Closed-walk bounds for the Γ-matrix Kitaev model on a modulated diamond lattice, K = (3, 1, 2)

Spins 3/2, each with five anticommuting Hermitian matrices Γ that square to 1, sit on an infinite diamond lattice with a periodic pattern of couplings. Its 3D cell has six sites (A1 to A6), and A3(0,−1,0) is A3 shifted by (0,−1,0) cells. Each cell's twelve bonds form three symmetry classes:
class 1, K₁ = 3: A1–A3, A1–A3(0,−1,0), A2–A4, A2–A4(1,−1,0), A5–A6, A5–A6(1,0,0) (making chains)
class 2, K₂ = 1: A1–A2, A3–A5, A4–A6(0,0,−1) (making dimers)
class 3, K₃ = 2: A1–A3(1,−1,0), A2–A4(1,0,0), A5–A6(0,1,0) (making dimers)
A site uses a different Γ for each of its bonds in H = Σ K ΓᵢΓⱼ. Bound the ground-state energy per site, e, without assuming a flux sector.

Bounds are rounded outwards (lower ones down, upper ones up). Gaps come from the printed bounds.

Kitaev's mapping turns H into free Majorana fermions with conserved bond signs uᵢⱼ = −uⱼᵢ = ±1. For the best signs, e = −⟨|ε|⟩/2, averaged over the eigenvalues ε of Mᵢⱼ = iKuᵢⱼ. Row sums show |ε| ≤ 9. The moments μₙ = ⟨εⁿ⟩ count closed walks, and odd loops cancel against their reverses. Let w₁, w₂, w₃, w₄, w₅, w₆ be the mean product of iu around these loops, from −1 (π flux) to 1:
w₁: A1–A3–A1(0,1,0)–A3(1,0,0)–A1(1,0,0)–A3(1,−1,0), three hexagons a cell
w₂: A1–A3–A5–A6–A5(0,−1,0)–A3(0,−1,0), six hexagons a cell
w₃: A1–A3–A5–A6(1,0,0)–A5(1,−1,0)–A3(1,−1,0), three hexagons a cell
w₄: A1–A2–A4–A2(−1,1,0)–A4(0,1,0)–A2(0,1,0)–A1(0,1,0)–A3, six octagons a cell
w₅: A1–A2–A4(1,0,0)–A2(1,0,0)–A1(1,0,0)–A3(1,0,0)–A1(0,1,0)–A3, six octagons a cell
w₆: A1–A2–A4(1,0,0)–A2(0,1,0)–A1(0,1,0)–A3(1,0,0)–A1(1,0,0)–A3(1,−1,0), six octagons a cell
With ΣK² = 23 at A1,
  μ₂ = 23
  μ₄ = 879
  μ₆ = 39179 + 1944w₁ + 648w₂ + 216w₃
  μ₈ = 1888159 + 243648w₁ + 90720w₂ + 31680w₃ + 7776w₄ + 5184w₅ + 3456w₆
  μ₁₀ = 95481243 + 21432600w₁ + 8718840w₂ + 3147480w₃ + 1292760w₄ + 894240w₅ + 617760w₆ + 1248570v
where −1 ≤ v ≤ 1 averages the 144 further loops a cell that 10 steps can trace.

Cauchy–Schwarz gives e ≥ −√μ₂/2 ≥ −2.3980. An even polynomial that touches t = |ε| from above at 3 and 7 uses more:
  53361 + 9223t² − 137t⁴ + t⁶ − 42000t = (t − 3)²(t − 7)²(121 + 20t + t²) ≥ 0.
Averaging gives 42000⟨|ε|⟩ ≤ 184246 + 1944w₁ + 648w₂ + 216w₃, which is at most 187054, at w₁ = 1, w₂ = 1 and w₃ = 1. So e ≥ −13361/6000 > −2.2269.

For a trial sector, take u = 1 along each bond as listed, but −1 on A1–A3, A2–A4(1,−1,0), A3–A5 and A5–A6(0,1,0), repeated in every cell. Then w₁ = 1, w₂ = 1, w₃ = 1, w₄ = 1, w₅ = 1 and w₆ = 1, and this sector has μ₄ = 879 and μ₆ = 41987. Hölder's inequality gives e ≤ −√(μ₂³/μ₄)/2 ≤ −1.8602, and polynomials under |ε| of degree 8, 12 and 32 give −2.0587, −2.1170 and −2.1648. An uncertified band sum is −2.1708.

Any even polynomial above |ε| on [0, 9] bounds e from below once every loop is given its worst flux. A linear program picks one of each degree, and Sturm's theorem checks it. The last two columns describe the uncertified optimum, and like the gap they use the loop relations.
degree | loop types | e ≥ | with loop relations | relative gap to −2.1648 | touches at t | w₁, w₂, w₃, w₄
2 | 0 | −2.3980 | −2.3980 | 11% | 4.8 | –
4 | 0 | −2.2895 | −2.2895 | 5.8% | 4.1, 9.0 | –
6 | 3 | −2.2246 | −2.2246 | 2.8% | 3.3, 7.2 | 1, 1, 1
8 | 6 | −2.2116 | −2.2065 | 1.9% | 2.9, 6.5, 9.0 | 1, 1, 1, 1
10 | 34 | −2.2008 | −2.1929 | 1.3% | 2.5, 5.6, 8.0 | 1, 1, 1, 1
12 | 142 | −2.2003 | −2.1869 | 1.0% | 2.3, 5.1, 7.5, 9.0 | 1, 1, 1, 1
Loops of types 1 and 2 merge into one of type 4, whose sign is their product. That relation requires w₁ + w₂ − w₄ ≤ 1. Without the relations, the optimum at degree 8 has w₁ = 1, w₂ = 1 and w₄ = −1, which makes the left side 3.

The best lower bound is the table's entry for degree 12 with loop relations, from a separate polynomial that isn't printed. So −2.1869 ≤ e ≤ −2.1648. At degree 12 with the loop relations, w₁ ≤ 0.16 would force e ≥ −2.1645, so over 58% of those hexagons have zero flux. The 0.0221 between the bounds is too wide for this energy argument to fix the sign of w₂ or w₃. Only w₁, w₂ and w₃ were tested in this way.